Whole electrons as constraints: HNCHNC as the C2–N2 bond stretches, (6e, 6o)

The model geometry is planar Cs, with these bond lengths in Å: C1–N1 1.26; C1–N2 1.39; C2–N2 1.18; N1–H1 1.02; C1–H2 1.10. Angles: C1–N2–C2 180°, N2–C1–N1 127°, H2–C1–N1 121°, H1–N1–C1 112°. Dihedral: N2–C1–N1–H1 0°. From there C2–N2 is set to r = 1.18, 2.4, 2.9 and 3.8 Å, the pieces moving rigidly. At each point H is the Coulomb Hamiltonian of 6 electrons in the 6 active orbitals of a ¹A′ CASSCF/cc-pVDZ solution, with 11 inner orbitals (9 a′, 2 a″) kept full. This finite model is defined by its integrals in double precision, and its lower bounds say nothing about the continuum.

The active orbitals are rotated to diagonalize their Löwdin population on one side of the bond, A (N1, C1, N2, H1 and H2), assigned to A if that exceeds ½, and made natural within each side. At 3.8 Å, A has orbitals 1 and 2 of these (Cs labels):
1 (a′): mixed; N2 2p 61%, N2 2s 17%
2 (a′): N2 2p
3 (a′): C2 2s
4 (a′): C2 2p
5 (a′): C2 2p
6 (a″): C2 2pπ

E(r) is H's lowest singlet eigenvalue, in millihartree (mEh) from −185.820 hartree, and the stretching energy is E(3.8 Å) − E(1.18 Å). Do the density-matrix lower bounds share out fractions of an electron, and what does it buy to forbid that?

Energy bounds are rounded outwards (lower ones down, upper ones up). The gaps and percentages that follow come from the printed numbers.

⟨H⟩ is linear in the one- and two-electron density matrices (the moments), so its minimum under conditions that every state obeys is a lower bound, here certified in interval arithmetic. The minimizing moments are called the optimum. With annihilators a, occupations n = a†a and their total N, ⟨B†B⟩ ≥ 0 for any linear combination B of monomials aa (D), a†a† (Q) or a†a (G). For aaa (T1) or a†aa (T2), the three-electron terms cancel in ⟨B†B + BB†⟩ ≥ 0. The moments are spin-invariant, and obey the sum rules ⟨X(N − 6)⟩ = ⟨XS_z⟩ = 0 for X = 1 or a†a.

A count K, meaning a sum of occupations with integer coefficients, has integer eigenvalues, so ⟨(K − j)(K − j − 1)⟩ ≥ 0 for every whole j. This cut is linear in the moments. It says that if ⟨K⟩ has the fractional part f, then K's variance is at least f(1 − f), where G only asks for 0.

Full CI gives a numerically exact trial state Ψ, and a stretching energy of 382.617 mEh. Each lower bound below is followed by its gap to the trial energy, as a share of that. N_A counts the active electrons on A, and is listed by its mean and variance (rounded and uncertified). A ! marks a variance that no state could have.
r | E ≤ | N_A in Ψ | E ≥ by DQG | its N_A | E ≥ by DQG+T1+T2 | its N_A
1.18 Å | −0.249 | 2.365, 0.675 | −4.95 (1.2%) | 2.364, 0.662 | −0.322 (0.019%) | 2.365, 0.674
2.4 Å | 343.79 | 2.200, 0.214 | 322.8 (5.5%) | 2.246, 0.157 ! | 341.68 (0.55%) | 2.210, 0.203
2.9 Å | 375.414 | 2.043, 0.055 | 360.18 (4.0%) | 2.148, 0.062 ! | 374.270 (0.30%) | 2.072, 0.053 !
3.8 Å | 382.368 | 2.002, 0.002 | 375.11 (1.9%) | 2.099, 0.011 ! | 382.268 (0.026%) | 2.015, 0.003 !
So at 3.8 Å, DQG and DQG+T1+T2 share the charge between the sides as no state or mixture of states could.

At 3.8 Å, Ψ has the leading weights |112110⟩ 0.9750, |110112⟩ 0.0225, |212100⟩ 0.0020, |012120⟩ 0.0003 (digits are occupations), and the mean occupations 1.00, 1.00, 1.95, 1.00, 1.00, 0.05. The DQG optimum has 1.23, 0.87, 1.92, 0.98, 0.91, 0.09. A search over coefficients 0 and ±1 now adds, at first one at a time, cuts that are violated by over 0.001 (n with no arrow counts both spins). Each line describes the optimum under the cuts above it, only the first few are shown, and a sum marked ≈ was taken before rounding. From DQG, each line's cut is the best of up to six tried, except an opening one for N_A.

From DQG, where E ≥ 375.11:
K = N_A = n₁ + n₂ has the mean 1.228 + 0.871 ≈ 2.099 and, from its terms' variances and covariances, the variance 0.182 + 0.116 + 2(−0.144) ≈ 0.011, below 0.099×0.901 = 0.089 (in Ψ, 2.002 and 0.002). Imposing ⟨(K − 2)(K − 3)⟩ ≥ 0 gives E ≥ 377.11, with 28% of the gap closed.
K = n₁↑ + n₃↓ + n₄↑ + n₅↑ − n₃↑ has the mean 1.502 and the variance 0.207, below 0.502×0.498 = 0.250 (in Ψ, 1.500 and 0.250). Imposing ⟨(K − 1)(K − 2)⟩ ≥ 0 gives E ≥ 377.28, with 30% of the gap closed so far.
K = n₁↑ + n₂↑ + n₃↓ + n₄↑ + n₅↑ − n₂↓ − n₃↑ − n₄↓ − n₅↓ has the mean 0.504 and the variance 0.136, below 0.504×0.496 = 0.250 (in Ψ, 0.501 and 0.250). Imposing ⟨K(K − 1)⟩ ≥ 0 gives E ≥ 377.74, with 36% of the gap closed so far.
K = n₁↑ + n₂ + n₃↑ − n₃↓ has the mean 1.501 and the variance 0.225, below 0.501×0.499 = 0.250 (in Ψ, 1.501 and 0.250). Imposing ⟨(K − 1)(K − 2)⟩ ≥ 0 gives E ≥ 378.52, with 47% of the gap closed so far.
K = n₂↑ + n₃↑ − n₃↓ has the mean 0.498 and the variance 0.209, below 0.498×0.502 = 0.250 (in Ψ, 0.500 and 0.250). Imposing ⟨K(K − 1)⟩ ≥ 0 gives E ≥ 381.385, with 86% of the gap closed so far.

From DQG+T1+T2, where E ≥ 382.268:
K = N_A = n₁ + n₂ has the mean 2.015 and the variance 0.003, below 0.015×0.985 = 0.015 (in Ψ, 2.002 and 0.002). Imposing ⟨(K − 2)(K − 3)⟩ ≥ 0 gives E ≥ 382.333, with 65% of the gap closed.

At 2.4 Å, the orbitals are 1 [on N2, a′], 2 [N2 2p, a′], 3 [C2 2s, a′], 4 [C2 2p, a′], 5 [C2 2p, a′] and 6 [C2 2pπ, a″], with the first 2 on A. Ψ has the leading weights |112110⟩ 0.673, |212100⟩ 0.210, |202200⟩ 0.052, |012120⟩ 0.018, and the mean occupations 1.26, 0.94, 1.94, 1.05, 0.75, 0.05. The DQG optimum has 1.36, 0.89, 1.91, 1.09, 0.65, 0.10.

From DQG, where E ≥ 322.8:
K = N_A = n₁ + n₂ has the mean 1.358 + 0.889 ≈ 2.246 and, from its terms' variances and covariances, the variance 0.251 + 0.118 + 2(−0.106) ≈ 0.157, below 0.246×0.754 = 0.185 (in Ψ, 2.200 and 0.214). Imposing ⟨(K − 2)(K − 3)⟩ ≥ 0 gives E ≥ 323.4, with 2.9% of the gap closed.
K = n₁↑ + n₂↑ + n₃↓ + n₄↑ + n₅↑ + n₆↑ − n₁↓ − n₃↑ − n₄↓ − n₅↓ − n₆↓ has the mean 0.444 and the variance 0.199, below 0.444×0.556 = 0.247 (in Ψ, 0.472 and 0.266). Imposing ⟨K(K − 1)⟩ ≥ 0 gives E ≥ 324.39, with 7.6% of the gap closed so far.
K = n₁↑ + n₂ + n₃↑ − n₃↓ has the mean 1.554 and the variance 0.230, below 0.554×0.446 = 0.247 (in Ψ, 1.572 and 0.263). Imposing ⟨(K − 1)(K − 2)⟩ ≥ 0 gives E ≥ 325.00, with 10% of the gap closed so far.
K = n₂↑ + n₆↑ − n₆↓ has the mean 0.447 and the variance 0.212, below 0.447×0.553 = 0.247 (in Ψ, 0.472 and 0.249). Imposing ⟨K(K − 1)⟩ ≥ 0 gives E ≥ 325.19, with 11% of the gap closed so far.
K = n₂↑ + n₃↑ − n₃↓ has the mean 0.4466 and the variance 0.2420, below 0.4466×0.5534 = 0.2471 (in Ψ, 0.4723 and 0.2532). Imposing ⟨K(K − 1)⟩ ≥ 0 gives E ≥ 325.60, with 13% of the gap closed so far.

The lower bounds after up to 46 such cuts each (at most 12 a round), with the share of each gap that the cut for N_A alone closes, and that all of them close (– if the search found none violated by over 0.001, or there was no gap):
r | DQG and cuts | N_A alone | all cuts | DQG+T1+T2 and cuts | N_A alone | all cuts
1.18 Å | −4.95 (1.2%) | – | – | −0.322 (0.019%) | – | –
2.4 Å | 325.70 (4.7%) | 2.9% (E ≥ 323.4) | 14% | 341.68 (0.55%) | – | –
2.9 Å | 366.86 (2.2%) | 21% (E ≥ 363.41) | 44% | 374.389 (0.27%) | 10% (E ≥ 374.389) | 10%
3.8 Å | 381.388 (0.26%) | 28% (E ≥ 377.11) | 86% | 382.333 (0.0091%) | 65% (E ≥ 382.333) | 65%

At 3.8 Å, DQG with cuts (2.9 s, the whole search included) is still looser than DQG+T1+T2 without (0.7 s). In this orbital space the stretching energy is at least 375.11 − (−0.249) = 375.359 mEh by DQG, and at least 382.333 − (−0.249) = 382.582 by DQG+T1+T2 and cuts.